Six strictly correlated electrons in a row of two model atoms

On a continuous line, the density ρ is a sum of normalized peaks, with weights 2.75 for exp(−2|x|) and 3.25 for exp(−|x − 2|). Pairs at distance d repel with w = 1/d − 1/√(d² + 16). V is the least mean repulsion of any plan, a joint distribution of the six positions with density ρ.

Bounds on the repulsion are rounded outwards (lower ones down, upper ones up). Gaps come from the printed numbers.

Let N(x) be the mean number to the left of x. For falling, convex w, Seidl's plan is optimal (Colombo, De Pascale and Di Marino): draw t uniformly from (0, 1), and put the electrons where N(x) = t, t + 1, t + 2, t + 3, t + 4 and t + 5. It keeps the count in every interval as steady as whole numbers allow. Here the electrons' territories meet at x = −0.25, 0.16, 0.84, 1.77 and 2.49.

To bound its energy, cut t into K equal slices. Since w is convex, a pair's mean repulsion in a slice is at least w at its mean distance (Jensen), and at most the chord of w there, drawn across all distances that the positions' ranges allow (w at the least, if they are unbounded). For K = 5, with the chords from unrounded positions:
t | ranges of the positions | mean positions | repulsion ≥ | ≤
0 to 0.2 | −∞ to −1.17, −0.25 to −0.15, 0.16 to 0.25, 0.84 to 1.04, 1.77 to 1.91, 2.49 to 2.72 | −1.842, −0.202, 0.202, 0.937, 1.839, 2.601 | 8.22 | 9.51
0.2 to 0.4 | −1.17 to −0.77, −0.15 to −0.07, 0.25 to 0.36, 1.04 to 1.25, 1.91 to 2.03, 2.72 to 3.00 | −0.94, −0.11, 0.31, 1.14, 1.97, 2.85 | 8.81 | 9.31
0.4 to 0.6 | −0.77 to −0.54, −0.07 to 0.00, 0.36 to 0.50, 1.25 to 1.44, 2.03 to 2.16, 3.00 to 3.41 | −0.642, −0.033, 0.427, 1.344, 2.095, 3.190 | 8.83 | 9.28
0.6 to 0.8 | −0.54 to −0.38, 0.00 to 0.07, 0.50 to 0.65, 1.44 to 1.61, 2.16 to 2.31, 3.41 to 4.10 | −0.45, 0.04, 0.57, 1.53, 2.24, 3.71 | 8.57 | 9.02
0.8 to 1 | −0.38 to −0.25, 0.07 to 0.16, 0.65 to 0.84, 1.61 to 1.77, 2.31 to 2.49, 4.10 to ∞ | −0.3118, 0.1137, 0.7429, 1.6931, 2.4019, 5.0959 | 7.96 | 8.78

Averaging over the slices, with the last upper bound standing for V in gap/V:
K | V ≥ | V ≤ | gap/V | time
1 | 7.78 | no bound | – | 0.01 s
2 | 8.28 | 13.06 | 56% | 0.01 s
5 | 8.478 | 9.180 | 8.2% | 0.03 s
20 | 8.534 | 8.589 | 0.64% | 0.1 s
100 | 8.5399 | 8.5433 | 0.040% | 0.5 s
500 | 8.540357 | 8.540599 | 0.0028% | 3 s

The dual certificate is the Kantorovich potential u, whose slope at x is the leftward force from the other electrons when one is at x. With u(−∞) = 0, uncertified and from unrounded positions:
x | ρ | N(x) | the others | u′ | u
−3 | 0.018 | 0.014 | −0.2, 0.2, 0.9, 1.8, 2.5 | 0.27 | 0.44
−2 | 0.080 | 0.055 | −0.2, 0.2, 0.9, 1.8, 2.6 | 0.65 | 0.87
−1 | 0.45 | 0.267 | −0.1, 0.3, 1.1, 1.9, 2.8 | 2.22 | 2.10
0 | 3.0 | 1.595 | −0.5, 0.5, 1.4, 2.2, 3.4 | 1.44 | 6.64
1 | 0.97 | 3.162 | −1.3, −0.2, 0.2, 1.9, 2.7 | −0.95 | 4.00
2 | 1.7 | 4.350 | −0.8, −0.1, 0.3, 1.2, 2.9 | −1.01 | 3.94
3 | 0.60 | 5.399 | −0.8, −0.1, 0.4, 1.2, 2.0 | −1.60 | 1.88
4 | 0.22 | 5.780 | −0.4, 0.1, 0.6, 1.6, 2.3 | −0.61 | 0.86
5 | 0.081 | 5.919 | −0.3, 0.1, 0.8, 1.7, 2.4 | −0.27 | 0.45
6 | 0.030 | 5.970 | −0.3, 0.1, 0.8, 1.7, 2.5 | −0.13 | 0.26
7 | 0.011 | 5.989 | −0.3, 0.2, 0.8, 1.8, 2.5 | −0.07 | 0.16

Moving the peaks, with their shapes fixed (K = 200):
centres | V ≥ | V ≤
0, 1 | 12.4130 | 12.4142
0, 1.5 | 10.2115 | 10.2126
0, 3 | 6.5208 | 6.5219
0, 4 | 5.5508 | 5.5519